Bounding an observable with 2-RDM conditions: the valence electrons of hydrogen selenide with its Se–H3 bond stretched to 1.90 Å

Hydrogen selenide (H₂Se, SMILES [SeH2]), with its Se–H3 bond stretched from 1.44 to 1.90 Å. Bond lengths in Å: Se–H2 1.44. We keep 8 electrons in 6 localized RHF/def2-SVP orbitals, and freeze the other 28. Filled in the mean field: 1 = s(Se), 2 = σ(Se–H2), 3 = σ(Se–H3), 4 = p(Se). Empty: 5 = σ*(Se–H3), 6 = σ*(Se–H2).

H = Σ h_pq E_pq + ½ Σ (pq|rs)(E_pq E_rs − δ_qr E_ps), where E_pq = a_p†a_q + b_p†b_q, and a and b annihilate up and down electrons. Our bounds are for this finite model, defined by these rounded integrals, with h_pq = h_qp, (pq|rs) = (qp|rs) = (rs|pq) and all others zero. Repulsion integrals under 10 were replaced by their mean field. All energies are in millihartree.
h11 = −3239, h22 = −3208, h33 = −2798, h44 = −2850, h55 = −2472, h66 = −2498, h12 = −226, h13 = −167, h15 = −72, h16 = −109, h23 = −79, h25 = −38, h26 = −228, h35 = −342, h36 = −49, h56 = 12
(11|11) = 520, (11|22) = 335, (11|33) = 318, (11|44) = 417, (11|55) = 337, (11|66) = 356, (22|22) = 599, (22|33) = 300, (22|44) = 359, (22|55) = 301, (22|66) = 513, (33|33) = 478, (33|44) = 318, (33|55) = 446, (33|66) = 294, (44|44) = 423, (44|55) = 319, (44|66) = 349, (55|55) = 455, (55|66) = 295, (66|66) = 493
(12|12) = 19, (13|13) = 28, (14|14) = 80, (15|15) = 45, (16|16) = 45, (23|23) = 11, (24|24) = 24, (25|25) = 13, (26|26) = 124, (34|34) = 16, (35|35) = 134, (36|36) = 11, (45|45) = 15, (46|46) = 19, (56|56) = 12
(11|15) = −14, (11|16) = −25, (11|26) = 74, (11|35) = 91, (11|56) = −16, (22|12) = 35, (22|16) = 67, (22|26) = −66, (22|35) = 65, (22|36) = 19, (33|13) = 37, (33|15) = 48, (33|23) = 16, (33|25) = 19, (33|26) = 39, (33|35) = −54, (33|36) = 10, (33|56) = 12, (44|12) = 19, (44|13) = 12, (44|16) = 14, (44|26) = 55, (44|35) = 71, (55|13) = 19, (55|15) = 31, (55|25) = 13, (55|26) = 42, (55|35) = −63, (66|12) = 15, (66|16) = 41, (66|26) = −68, (66|35) = 63, (66|36) = 13
(12|16) = 25, (12|26) = 13, (13|15) = 33, (14|24) = 20, (14|34) = 12, (14|45) = 10, (14|46) = 16, (15|16) = −12, (15|25) = 10, (15|35) = −11, (16|26) = −15, (23|25) = 11, (24|46) = 18, (25|56) = 10, (26|35) = 19, (34|45) = 14, (36|56) = 10

We want two-sided bounds on A = E63, the one-electron density matrix element between σ(Se–H3) and σ*(Se–H2), in the lowest singlet. Which conditions matter for it? The variational 2-RDM (two-electron reduced density matrix) lower bound, or bootstrap, is a semidefinite program. Its unknowns are the one- and two-body moments (expectation values), and it minimizes ⟨H⟩ under conditions that the true state meets. The moments that it finds, the minimizer, need not be those of any state. They can be taken real, and averaged over spin rotations and the changes of orbitals' signs that leave H unchanged. We start with the sum rules ⟨N⟩ = 8, ⟨E_pq N⟩ = 8⟨E_pq⟩ and ⟨S²⟩ = 0, and with ⟨O†O⟩ ≥ 0 for every O that removes two electrons (the P condition), adds two (Q) or moves one (G). To bound A, we minimize ⟨A⟩ or ⟨−A⟩ instead, with the ceiling ⟨H⟩ ≤ −14383.62, which is just above the energy of the trial state. At each step we try further conditions, going on to larger ones, up to a limit, if none gains much. We shortlist them by their results, and from that list keep the cheapest that narrows the range at least nine tenths as much as the best. Tables also give the gain in the energy bound.

For orbital 1, say, α1 = a1†a1, β1 = b1†b1, α1′ = 1 − α1, n1 = E11, m1 = 2 − n1, S1 is its spin, and z1, s1 and d1 project on zero, single and double occupation. A configuration lists the number of electrons in each orbital. We compare with a trial state, here the lowest singlet eigenvector, at −14383.627. Its main configurations, with their weights rounded down, are 222200 94.3%, 220220 3.8%, 202202 0.95%, 121220 0.29%, 112202 0.14%, 022220 0.09%. Numbers are computed in floating point unless they are called proved. Proved bounds are rounded outwards. Unproved energies and gains can be off by 1 in their last digit, as we round them so that they add up. Working uses the printed numbers, an expectation value given without working uses the unrounded moments, and a 0 may be a small number rounded.

The trial state has ⟨A⟩ = 0.0038. Adding λA to H, made Hermitian, would change its energy by λ⟨A⟩ − ½χλ² to second order, with χ = 1.74 per hartree. So actual states with a small extra energy g can shift ⟨A⟩ by about √(2χg). P, Q and G bound the energy by −14384.708, which is g = 1.088 below the ceiling, and that suggests a range of ±0.0615. Diagonalizing H + λA for all λ shows that actual singlet states within that g shift it by −0.0615 and +0.0615 at most.

Step 1. The range is −0.0578 to 0.0664, a width of 0.1242. We always look at the end that is further from the trial state's value. Here that is the upper end, the minimizer of ⟨−A⟩. We show a few of the moments, rounded, in units of 10⁻⁵. We mostly pick ones that differ a lot from the trial state's, or that A or a test below depends on.
moment | meaning | trial state | minimizer
d6 | σ*(Se–H2) doubly occupied | 1257 | 1338
z4 | p(Se) empty | 48 | 85
m3n6 | holes in σ(Se–H3) times electrons in σ*(Se–H2) | 284 | 2766
n5n6 | electrons in σ*(Se–H3) times electrons in σ*(Se–H2) | 309 | 2963
E53 | an electron from σ(Se–H3) to σ*(Se–H3) | −962 | −1140
E63 | an electron from σ(Se–H3) to σ*(Se–H2) | 379 | 6637
E53E56 | electrons from σ(Se–H3) to σ*(Se–H3) and from σ*(Se–H2) to σ*(Se–H3) | −4 | −1425
Against the trial state, the minimizer changes the terms of H that move no electrons by +2.90. Among the others, it saves most on moving an electron from σ(Se–H3) to σ*(Se–H3) (−0.51), then two electrons from σ(Se–H2) and σ(Se–H3) to σ*(Se–H3) and σ*(Se–H2) (−0.43), then a pair from s(Se) to σ*(Se–H2) (−0.32).
With K = n5 + n6 electrons excited, ⟨K(K − 1)⟩/⟨K⟩ would be 1 for double excitations alone. It is 1.04 in the trial state and 1.45 in the minimizer, whose excitations come in larger bunches.

In the first two steps we search separately for broken equations ⟨[H, E_pq]⟩ = 0, and may reserve a numbered test for one of them, even if other kinds of test promise more. To find the other numbered tests, we scan thousands of simple inequalities at the minimizer, and pick a few that it breaks, favouring short ones with a large estimated gain.

(1) An eigenstate's energy doesn't change to first order when σ*(Se–H2) is rotated into σ(Se–H3), so ⟨[H, E36]⟩ = 0. We write out the commutator's largest terms, with the moments as plain numbers, and add the others last.
⟨[H, E36]⟩ = ⟨−569 E63 + 2 + 122 E53E56 − 127 E53E63 + 107 E62E63 + 19 E52E63 + 38 m2 + …⟩ = −569(0.06637) + 2 + 122(−0.01425) − 127(−0.01103) + 107(0.01207) + 19(0.06098) + 38(0.02359) + (−0.393) ≈ −33.149, which is impossible.

Erdahl's T2 condition is ⟨O†O + OO†⟩ ≥ 0 for any sum O of products of a creator followed by two annihilators. The three-body terms cancel.
(2) This tests the amplitude for moving two electrons from σ(Se–H3) and σ*(Se–H2) to σ*(Se–H3) with the T2 operators u = b6†a5a6, v = b2†a3a6 and w = b5†a3a6, writing (u,v) for ⟨u†v + vu†⟩.
(u,u) = ⟨α5α6β6′ + α5′α6′β6⟩ = ⟨β6 + α5α6 − α5β6 − α6β6⟩ = 1478 + 728 − 754 − 1338 = 114
(v,v) = ⟨β2′α3α6 + β2α3′α6′⟩ = ⟨α3′ − β2′α3′ + β2′α6 − α3′α6⟩ = 4195 − 552 + 1157 − 745 = 4055
(w,w) = ⟨α3β5′α6 + α3′β5α6′⟩ = ⟨α6 + α3′β5 − α3′α6 − β5α6⟩ = 1478 + 4049 − 745 − 754 = 4028
(u,v) = ⟨−a3†b6†b2a5⟩ = −592
(u,w) = ⟨−a5†b5†b6a3⟩ = 713
(v,w) = ⟨b5†b2α3′ − b5†b2α6⟩ = 92 − 71 = 21
For O = 7u + v − w, (O,O) = 49(114) + 4055 + 4028 + 14(−592) − 14(713) − 2(21) = −4643, which is impossible. The trial state gives 6993.

(3) The spin of σ(Se–H2) can couple to p(Se) only while that holds one electron, and S2·S4 is −¾ in a singlet and ¼ in a triplet. So S2·S4 ≤ ¼ s4.
⟨¼ s4 − S2·S4⟩ = ¼(9) − 13 = −10.75, which is impossible. The trial state gives 0.

T1 is like T2, but for products of three annihilators. T2′ extends T2 by letting each of its two squares add its own single annihilators, on any of the same orbitals, to O. Braces limit O to some orbitals. Three sets in braces give the orbitals for each of O's three factors. Doublet or quartet limits O to that spin. We can ask that a few orbitals have a positive reduced density matrix, with only the electron numbers and spins that the other orbitals can complete. Its higher moments are new unknowns, shared with any other condition on those orbitals. The Brillouin conditions are ⟨[H, E_pq]⟩ = 0, which holds in any eigenstate.
A condition's cost is its number of Lagrange multipliers: one for an equation or inequality, and r(r + 1)/2 for each spin block with r rows, which makes 2034 for P, Q and G.
To search for good orbitals for a type of condition, we estimate the gains of many choices for the end that we look at, solve with up to three of the most promising, and list the best for that end. Other candidates may just take the orbitals of a numbered test. In all we solve with 14 conditions, and list 10.
condition | cost | energy gain | least ⟨A⟩ | greatest ⟨A⟩ | width
(2) alone | 1 | 0.000 | −0.0578 | 0.0642 | 0.1220
(1) alone | 1 | 0.000 | −0.0166 | 0.0249 | 0.0415
(3) alone | 1 | 0.002 | −0.0578 | 0.0662 | 0.1240
(2) with any coefficients | 6 | 0.055 | −0.0570 | 0.0639 | 0.1209
density matrix of {2,4} | 15 | 0.002 | −0.0578 | 0.0662 | 0.1240
Brillouin conditions | 15 | 0.000 | −0.0095 | 0.0168 | 0.0263
density matrix of {4,5} | 15 | 0.003 | −0.0578 | 0.0662 | 0.1240
T1 on {2,3,6} | 37 | 0.000 | −0.0578 | 0.0664 | 0.1242
doublet T2 on {5}†{2,3,5}{3,5,6} | 105 | 0.002 | −0.0578 | 0.0663 | 0.1241
T2′ on {5,6}†{6}{3,5} | 115 | 0.004 | −0.0576 | 0.0662 | 0.1238
The Brillouin conditions close 0% of the energy gap, but 79% of the range. We keep the Brillouin conditions.

Step 2. We look at the lower end, the minimizer of ⟨A⟩. The unit is now 10⁻⁴.
moment | meaning | trial state | minimizer
m3n6 | holes in σ(Se–H3) times electrons in σ*(Se–H2) | 28 | 392
n5n6 | electrons in σ*(Se–H3) times electrons in σ*(Se–H2) | 31 | 430
E21 | an electron from s(Se) to σ(Se–H2) | 60 | 82
E63 | an electron from σ(Se–H3) to σ*(Se–H2) | 38 | −95
E51² | a pair from s(Se) to σ*(Se–H3) | −595 | −738
⟨K(K − 1)⟩/⟨K⟩ is 1.69, against 1.04 in the trial state.

(4) This tests the amplitude for moving a pair from σ(Se–H3) to σ*(Se–H3) with the T2 operators u = b5†a3a6, v = b6†a3a5 and w = b3†a5a6.
(u,u) = ⟨α3β5′α6 + α3′β5α6′⟩ = ⟨α6 + α3′β5 − α3′α6 − β5α6⟩ = 144 + 406 − 98 − 109 = 343
(v,v) = ⟨α3α5β6′ + α3′α5′β6⟩ = ⟨α5 − α3′α5 + α3′β6 − α5β6⟩ = 453 − 408 + 98 − 109 = 34
(w,w) = ⟨β3′α5α6 + β3α5′α6′⟩ = ⟨1 − β3′ − α5 − α6 + β3′α5 + β3′α6 + α5α6⟩ = 10000 − 409 − 453 − 144 + 406 + 98 + 106 = 9604
(u,v) = ⟨−a6†b6†b5a5⟩ = −43
(u,w) = ⟨−a5†b5†b3a3⟩ = 1903
(v,w) = ⟨a6†b6†b3a3⟩ = −79
For O = 5u + 2v − w, (O,O) = 25(343) + 4(34) + 9604 + 20(−43) − 10(1903) − 4(−79) = −1259, which is impossible. The trial state gives 2990.

We solve with 16 conditions, and list 7.
condition | cost | energy gain | least ⟨A⟩ | greatest ⟨A⟩ | width
(4) with any coefficients | 6 | 0.002 | −0.0092 | 0.0168 | 0.0260
T1 on {1,2,6} | 37 | 0.043 | −0.0089 | 0.0167 | 0.0256
quartet T2 on {2,3,5} | 45 | 0.035 | −0.0089 | 0.0166 | 0.0255
density matrix of {3,5,6} | 91 | 0.144 | −0.0079 | 0.0164 | 0.0243
T1 on {1,2,4,6} | 220 | 0.137 | −0.0081 | 0.0164 | 0.0245
quartet T2 on {1,3,5,6}†{2,5,6}{3,5,6} | 300 | 0.209 | −0.0065 | 0.0155 | 0.0220
T1 on {1,6}{3,5}{1,2,3,5,6} | 336 | 0.052 | −0.0082 | 0.0167 | 0.0249
We keep quartet T2 on {1,3,5,6}†{2,5,6}{3,5,6}.

Step 3. We look at the upper end, the minimizer of ⟨−A⟩. The unit is now 10⁻⁵.
moment | meaning | trial state | minimizer
z4 | p(Se) empty | 48 | 98
m2n5 | holes in σ(Se–H2) times electrons in σ*(Se–H3) | 319 | 1610
n5n6 | electrons in σ*(Se–H3) times electrons in σ*(Se–H2) | 309 | 1776
E32 | an electron from σ(Se–H2) to σ(Se–H3) | 518 | 1102
E63 | an electron from σ(Se–H3) to σ*(Se–H2) | 379 | 1553
⟨K(K − 1)⟩/⟨K⟩ is 1.26, against 1.04 in the trial state.

(5) W = S4·S5 − S2·S4 vanishes unless p(Se) has an unpaired electron. If only orbital 5 has one too, W ≥ −¾, and if only 2 has, W ≥ −¼. If both have, W is 0 in the quartet and ±½√3 in the doublets. So, rounding down, W ≥ −⅞ s4.
⟨⅞ s4 + S4·S5 − S2·S4⟩ = ⅞(19) + (−27) − 14 ≈ −24.4, which is impossible. The trial state gives 0.

(6) The spin of p(Se) can't pair fully with σ*(Se–H3) and σ*(Se–H2) at once. They have spin j ≤ 1, and its product with a spin ½ is at least −(j + 1)/2. So S4·(S5 + S6) ≥ −s4.
⟨s4 + S4·S5 + S4·S6⟩ = 19 + (−27) + (−10) = −18, which is impossible. The trial state gives 0.

We solve with 17 conditions, and list 10.
condition | cost | energy gain | least ⟨A⟩ | greatest ⟨A⟩ | width
(5) alone | 1 | 0.019 | −0.0065 | 0.0155 | 0.0220
(6) alone | 1 | 0.014 | −0.0065 | 0.0155 | 0.0220
(6) for every choice of orbitals | 60 | 0.015 | −0.0065 | 0.0155 | 0.0220
T1 on {6}{1,2,5}{1,2,6} | 72 | 0.012 | −0.0065 | 0.0155 | 0.0220
density matrix of {2,3,5} | 91 | 0.033 | −0.0063 | 0.0153 | 0.0216
(5) for every choice of orbitals | 120 | 0.019 | −0.0065 | 0.0155 | 0.0220
T1 on {1,2,4,6} | 220 | 0.115 | −0.0059 | 0.0149 | 0.0208
T2′ on {5,6}†{6}{2,3,5} | 231 | 0.028 | −0.0065 | 0.0155 | 0.0220
quartet T2 on {2,5,6}†{1,3,5,6}{2,3,5,6} | 465 | 0.166 | −0.0059 | 0.0138 | 0.0197
density matrix of {1,2,5,6} | 507 | 0.479 | −0.0034 | 0.0117 | 0.0151
We keep the density matrix of {1,2,5,6}.

Step 4. We look at the upper end, the minimizer of ⟨−A⟩.
moment | meaning | trial state | minimizer
m4 | holes in p(Se) | 95 | 185
z4 | p(Se) empty | 48 | 86
n5n6 | electrons in σ*(Se–H3) times electrons in σ*(Se–H2) | 309 | 615
E32 | an electron from σ(Se–H2) to σ(Se–H3) | 518 | 968
E63 | an electron from σ(Se–H3) to σ*(Se–H2) | 379 | 1173

(7) The spin of p(Se) can't pair fully with σ(Se–H3) and σ*(Se–H3) at once. They have spin j ≤ 1. So S4·(S3 + S5) ≥ −s4.
⟨s4 + S3·S4 + S4·S5⟩ = 12 + (−4) + (−21) = −13, which is impossible. The trial state gives 0.

(8) X = β4′ + α5 − α4′ takes integer values, so X(X − 1) ≥ 0.
⟨½X(X − 1)⟩ = ⟨α4′ − α4′β4′ − α4′α5 + β4′α5⟩ = 93 − 86 − 71 + 57 = −7, which is impossible. The trial state gives 0.

We solve with 27 conditions, and list 10. From a long list like this one we also drop some at random, but never the best of all for that end.
condition | cost | energy gain | least ⟨A⟩ | greatest ⟨A⟩ | width
(8) alone | 1 | 0.018 | −0.0033 | 0.0117 | 0.0150
(8) for every choice of orbitals | 30 | 0.018 | −0.0033 | 0.0117 | 0.0150
(7) for every choice of orbitals | 60 | 0.016 | −0.0033 | 0.0116 | 0.0149
T2′ on {4,5} | 81 | 0.018 | −0.0033 | 0.0117 | 0.0150
density matrices of {1,4,5}, {2,4,5}, {2,4,6} and {3,4,5} | 364 | 0.032 | −0.0032 | 0.0114 | 0.0146
T2 on {1,3,5,6}†{5}{1,2,3} | 378 | 0.012 | −0.0034 | 0.0116 | 0.0150
T1 on {1,2,3,5,6} | 875 | 0.075 | −0.0026 | 0.0105 | 0.0131
T2′ on {1,2,3}†{3,5}{1,2,5} | 981 | 0.006 | −0.0033 | 0.0116 | 0.0149
quartet T2 on {1,2,3,5,6} | 1275 | 0.253 | −0.0004 | 0.0081 | 0.0085
all of T1 | 2695 | 0.199 | −0.0012 | 0.0091 | 0.0103
We keep quartet T2 on {1,2,3,5,6}.

For comparison, we add whole conditions to P, Q and G in place of ours.
condition | cost | energy gap | width | width with the Brillouin conditions too
all of T1 | 2695 | 0.486 | 0.0831 | 0.0166
all of T2′ | 30201 | 0.010 | 0.0155 | 0.0028

For the conditions that we kept, the Lagrange multipliers write A and −A as constants plus terms with nonnegative expectation values (sum-of-squares certificates, too long to print). Rounding them and the trial state, checking in exact arithmetic and rounding the result outwards proves −0.0005 ≤ ⟨A⟩ ≤ 0.0081.